LiHe₄¹⁰⁺ as a trigonal bipyramid: a lower bound from the local energy of a combination of Slater functions

An electron moves around these fixed nuclei, with positions (x, y, z) in bohr:
  1: charge 3 at (0.47, 0, 0)
  2: charge 2 at (−0.57, 0.6, 0)
  3: charge 2 at (−0.57, −0.6, 0)
  4: charge 2 at (−0.22, 0, 0.98)
  5: charge 2 at (−0.22, 0, −0.98)
E is the ground-state energy. In atomic units, without the constant repulsion between the nuclei, H = −∇²/2 + V, where V is the sum over the nuclei of −(charge)/(distance from the nucleus). Write Δ for ∇².
A variational calculation with many Gaussians gives E ≈ −11.73 (computed). The task is to prove a lower bound without a basis set.

Terms that are alike share a coefficient, and are written as sums:
  Σ is over all the nuclei
  Σ_A is over nucleus 1
  Σ_B is over nuclei 2 and 3
  Σ_C is over nuclei 4 and 5
  Σ_K is over the pairs (1, 2) and (1, 3), 1.2 apart
  Σ_L is over the pairs (1, 4) and (1, 5), 1.2 apart
  Σ_M is over the pair (2, 3), 1.2 apart
  Σ_N is over the pairs (2, 4), (2, 5), (3, 4) and (3, 5), 1.2 apart
  Σ_T is over the triple (1, 2, 3)
  Σ_U is over the triples (1, 2, 4), (1, 2, 5), (1, 3, 4) and (1, 3, 5)
Inside a sum, a, b and d are the electron's distances from the first, second and third nucleus. So |∇a| = 1 and Δa = 2/a, and c = ∇a·∇b is the cosine of the angle between the directions to the two nuclei. Also r² = x² + y² + z².

For a positive function P, which may have cusps but no kink across a surface, the local energy of φ = P is
  W = Hφ/φ = V − ΔP/(2P).
For any state ψ, integration by parts gives ⟨ψ|H − W|ψ⟩ = ∫|∇ψ − ψ∇φ/φ|²/2 ≥ 0, so E ≥ inf W (Barta's inequality). If P is a linear combination of fixed functions, W ≥ a given bound is one linear constraint on the coefficients for each point, so the best bound comes from linear programs, and needs no integrals. Only a few constraints are active. Adding a multiple of f to P changes W at the rate ((V − W)f − Δf/2)/P. The sum of these rates, weighted by the active constraints' Lagrange multipliers, is the rate at which the best bound starts to change, so it gives the coefficient's sign. The exception is an f that outgrows P far away, as a negative coefficient would then make P negative. Limits are for ε → 0⁺. Where W diverges, the constraint is that its leading coefficient is not negative, and the rates are those of that coefficient. The rates use the printed coefficients. Multipliers and optimized values are only computed. The multipliers add up to 1, apart from those where W diverges, and negligible ones are left out. “Proved” means that P > 0 and W ≥ the bound were verified for all configurations by interval arithmetic on boxes, with 1/r as a coordinate far away, and with each pole bounded through its coefficient. Proved bounds are rounded down, and the gaps and their percentages come from the bounds and E as printed.

Far away, W tends to −k²/2 if P falls off as exp(−kr), so the bound can only approach E if k ≤ √(−2E) ≈ 4.84. Start with equal orbitals on all the nuclei, P = Σ(exp(−4.6a)). At a nucleus, W has a pole with coefficient 4.6/P minus the charge. For one nucleus of each kind:
  nucleus 1: P ≈ 1.016, coefficient 1.528
  nucleus 2: P ≈ 1.016, coefficient 2.528
  nucleus 4: P ≈ 1.012, coefficient 2.545
No pole is negative, and E ≥ −18.5 is proved, which leaves a gap of 6.8 to the computed E. W is lowest at (−0.17, 0, 0), 0.64 from nucleus 1, which is constraint (1).

Each new term comes from a scan of simple ones, with exponents and constants sized from the variational calculation. Every candidate in turn is added, with all the coefficients roughly optimized, and is set aside if that fails or makes them very large. One of the rest is picked by how close its bound comes to the computed E, with a penalty for a long formula. The other candidates shown are sampled afterwards, favouring those that gain, but leaving out any that beat it or nearly tie. Pairs of the candidates shown are tried too, though some may be skipped. A pair is kept only if it looks clearly better than those tried that include the term picked and have no tiny coefficient. The search also tries dropping a term that it added earlier. These tries are reported only when they are adopted.

Round 1. About 140 candidates are tried for a term βf, including these:
  f = Σ_U((a + b + d) exp(−1.6a − 1.6b − 1.6d)).
  f = Σ_L((b − a) exp(−4.6b)), Δf = Σ_L((−2/a + 2/b − 18.4 + 9.2a/b − 21.16a + 21.16b + 9.2c) exp(−4.6b)).
  f = Σ_M(b² exp(−4.6a) + a² exp(−4.6b)), Δf = Σ_M((6 − 9.2b²/a + 21.16b² − 18.4bc) exp(−4.6a) + (6 − 9.2a²/b + 21.16a² − 18.4ac) exp(−4.6b)). It outgrows P far away, so β ≥ 0.
  f = Σ_B(exp(−4.6a)/(2 + a)), Δf = Σ_B((−9.2/(a(2 + a)) + 21.16/(2 + a) − 2/(a(2 + a)²) + 9.2/(2 + a)² + 2/(2 + a)³) exp(−4.6a)).
  f = Σ_T((a + b + d) exp(−1.6a − 1.6b − 1.6d)).
With all the coefficients optimized again:
  f | rate at (1) | best β | bound
  Σ_U((a + b + d) exp(−1.6a − 1.6b − 1.6d)) | 12 | 2.0 | −13.45
  Σ_L((b − a) exp(−4.6b)) | 0.71 | 0.63 | −18.04
  Σ_M(b² exp(−4.6a) + a² exp(−4.6b)) | −2.7 | no gain (meaning under about 1% of what is left to gain)
  Σ_B(exp(−4.6a)/(2 + a)) | −0.25 | −1.7 | −17.89
  Σ_T((a + b + d) exp(−1.6a − 1.6b − 1.6d)) | 4.6 | 11 | −13.53
Keep Σ_U((a + b + d) exp(−1.6a − 1.6b − 1.6d)), so that P = Σ(exp(−4.6a)) + β Σ_U((a + b + d) exp(−1.6a − 1.6b − 1.6d)).
With β = 2, E ≥ −13.46 is proved, which leaves a gap of 1.7.
At the optimum, the active constraints are:
  (1) (0.22, 0, 0), 0.25 from nucleus 1: multiplier 0.96
  (2) (−0.75, 0, 0), 0.63 from nuclei 2 and 3: multiplier 0.04

Round 2. About 140 candidates are tried for a term γf, including these:
  f = z² exp(−6√(1 + r²)), Δf = (2 + 36r²z²/(1 + r²) + 6r²z²/((1 + r²)√(1 + r²)) − 42z²/√(1 + r²)) exp(−6√(1 + r²)).
  f = Σ_U(exp(−1.6a − 1.6b − 1.6d)).
  f = Σ_C(exp(−4.6a)), Δf = Σ_C((21.16 − 9.2/a) exp(−4.6a)).
  f = Σ_A(exp(−4.6a)), Δf = Σ_A((21.16 − 9.2/a) exp(−4.6a)).
With all the coefficients optimized again:
  f | rates at (1), (2) | weighted sum | best γ | bound
  z² exp(−6√(1 + r²)) | −0.0027, −0.0016 | −0.0027 | −200 | −13.11
  Σ_U(exp(−1.6a − 1.6b − 1.6d)) | 0.20, 0.016 | 0.19 | 1.1 | −13.37
  Σ_C(exp(−4.6a)) | −0.22, −0.19 | −0.22 | −0.91 | −13.24
  Σ_A(exp(−4.6a)) | 0.59, −0.063 | 0.56 | 9.0 | −12.90
Keep Σ_A(exp(−4.6a)), so that P = Σ(exp(−4.6a)) + β Σ_U((a + b + d) exp(−1.6a − 1.6b − 1.6d)) + γ Σ_A(exp(−4.6a)).
With γ = 9 and β = 15, E ≥ −12.91 is proved, which leaves a gap of 1.2.

Round 3. So far k = 4.6. Try other values in P = Σ(exp(−ka)) + β Σ_U((a + b + d) exp(−ka/3 − kb/3 − kd/3)) + γ Σ_A(exp(−ka)), with k/3 rounded up to two digits, optimizing the coefficients for each:
  k = 3.4: −13.35
  k = 3.8: set aside (meaning that the optimization failed, or made a coefficient far larger)
  k = 4.2: set aside
  k = 4.5: set aside
  k = 4.6: −12.90
  k = 4.8: −13.12
So k stays at 4.6.

Round 4. About 140 candidates are tried for a term δf, including these:
  f = Σ_M(exp(−0.92a − 3.68b) + exp(−3.68a − 0.92b)), Δf = Σ_M((−1.84/a − 7.36/b + 0.8464(17 + 8c)) exp(−0.92a − 3.68b) + (−7.36/a − 1.84/b + 0.8464(17 + 8c)) exp(−3.68a − 0.92b)).
  f = Σ_M(exp(−2.3a − 4.6b) + exp(−4.6a − 2.3b)), Δf = Σ_M((−4.6/a − 9.2/b + 5.29(5 + 4c)) exp(−2.3a − 4.6b) + (−9.2/a − 4.6/b + 5.29(5 + 4c)) exp(−4.6a − 2.3b)).
  f = Σ_L(exp(−0.92a − 3.68b)), Δf = Σ_L((−1.84/a − 7.36/b + 0.8464(17 + 8c)) exp(−0.92a − 3.68b)).
  f = y² exp(−4.6√(0.2 + r²))/(0.2 + r²), Δf = (2/(0.2 + r²) − 32.2y²/((0.2 + r²)√(0.2 + r²)) − 14y²/(0.2 + r²)² + 21.16r²y²/(0.2 + r²)² + 23r²y²/((0.2 + r²)²√(0.2 + r²)) + 8r²y²/(0.2 + r²)³) exp(−4.6√(0.2 + r²)).
  f = Σ_A(exp(−6a)), Δf = Σ_A((36 − 12/a) exp(−6a)).
  f = Σ_L(b exp(−4.6a)), Δf = Σ_L((2/b − 9.2b/a + 21.16b − 9.2c) exp(−4.6a)). It outgrows P far away, so δ ≥ 0.
  f = Σ_K((a + b) exp(−2.3a − 2.3b)), Δf = Σ_K((2/a − 4.6(a + b)/a + 2/b − 4.6(a + b)/b − 9.2(1 + c) + 10.58(1 + c)(a + b)) exp(−2.3a − 2.3b)). It outgrows P far away, so δ ≥ 0.
With all the coefficients optimized again:
  f | best δ | bound
  Σ_M(exp(−0.92a − 3.68b) + exp(−3.68a − 0.92b)) | no gain
  Σ_M(exp(−2.3a − 4.6b) + exp(−4.6a − 2.3b)) | no gain
  Σ_L(exp(−0.92a − 3.68b)) | −1.4 | −12.87
  y² exp(−4.6√(0.2 + r²))/(0.2 + r²) | −1.1 | −12.86
  Σ_A(exp(−6a)) | −3.5 | −12.55
  Σ_L(b exp(−4.6a)) | no gain
  Σ_K((a + b) exp(−2.3a − 2.3b)) | 13 | −12.63
Keep Σ_A(exp(−6a)), so that P = Σ(exp(−4.6a)) + β Σ_U((a + b + d) exp(−1.6a − 1.6b − 1.6d)) + γ Σ_A(exp(−4.6a)) + δ Σ_A(exp(−6a)).
With δ = −3.5, γ = 8 and β = 10, E ≥ −12.57 is proved, which leaves a gap of 0.84.
At the optimum, the active constraints are:
  (1) (−0.76, 0.29, 0), 0.36 from nucleus 2: multiplier 0.8
  (2) (0.21, 0, 0), 0.26 from nucleus 1: multiplier 0.2
  (3) (0.47 + ε, 0, 0), on nucleus 1: the coefficient of 1/ε in W, multiplier 0.059

Round 5. About 140 candidates are tried for a term ηf, including these:
  f = Σ_B(a² exp(−6a)), Δf = Σ_B((6 − 36a + 36a²) exp(−6a)).
  f = Σ_K((a + b) exp(−2.3a − 2.3b)). It outgrows P far away, so η ≥ 0.
  f = Σ_T((a + b + d) exp(−1.6a − 1.6b − 1.6d)).
  f = Σ_K((a − b) exp(−4.6a)), Δf = Σ_K((2/a − 2/b − 18.4 + 9.2b/a + 21.16a − 21.16b + 9.2c) exp(−4.6a)).
  f = Σ_N(a² exp(−4.6b)), Δf = Σ_N((6 − 9.2a²/b + 21.16a² − 18.4ac) exp(−4.6b)). It outgrows P far away, so η ≥ 0.
  f = Σ_B(a exp(−4.6a)), Δf = Σ_B((2/a − 18.4 + 21.16a) exp(−4.6a)). It outgrows P far away, so η ≥ 0.
With all the coefficients optimized again:
  f | rates at (1), (2), (3) | weighted sum | best η | bound
  Σ_B(a² exp(−6a)) | 0.088, −0.012, −0.00085 | 0.068 | 1.3 | −12.50
  Σ_K((a + b) exp(−2.3a − 2.3b)) | 0.031, 0.0055, −0.031 | 0.024 | 12 | −12.36
  Σ_T((a + b + d) exp(−1.6a − 1.6b − 1.6d)) | 0.096, −0.0030, −0.012 | 0.075 | 17 | −12.31
  Σ_K((a − b) exp(−4.6a)) | −0.0046, 0.73, −0.77 | 0.097 | 0.40 | −12.53
  Σ_N(a² exp(−4.6b)) | −0.084, −0.086, −0.0092 | −0.085 | no gain
  Σ_B(a exp(−4.6a)) | 0.32, −0.045, −0.0038 | 0.25 | 0.55 | −12.49
Keep Σ_T((a + b + d) exp(−1.6a − 1.6b − 1.6d)), so that P = Σ(exp(−4.6a)) + β Σ_U((a + b + d) exp(−1.6a − 1.6b − 1.6d)) + γ Σ_A(exp(−4.6a)) + δ Σ_A(exp(−6a)) + η Σ_T((a + b + d) exp(−1.6a − 1.6b − 1.6d)).
With η = 18, δ = −8, γ = 17.4 and β = 9.8, E ≥ −12.32 is proved, which leaves a gap of 0.59.

In all, P = Σ(exp(−4.6a)) + 9.8 Σ_U((a + b + d) exp(−1.6a − 1.6b − 1.6d)) + 17.4 Σ_A(exp(−4.6a)) − 8 Σ_A(exp(−6a)) + 18 Σ_T((a + b + d) exp(−1.6a − 1.6b − 1.6d))
gives E ≥ −12.32. The gap is 5.0% of the binding energy, −E.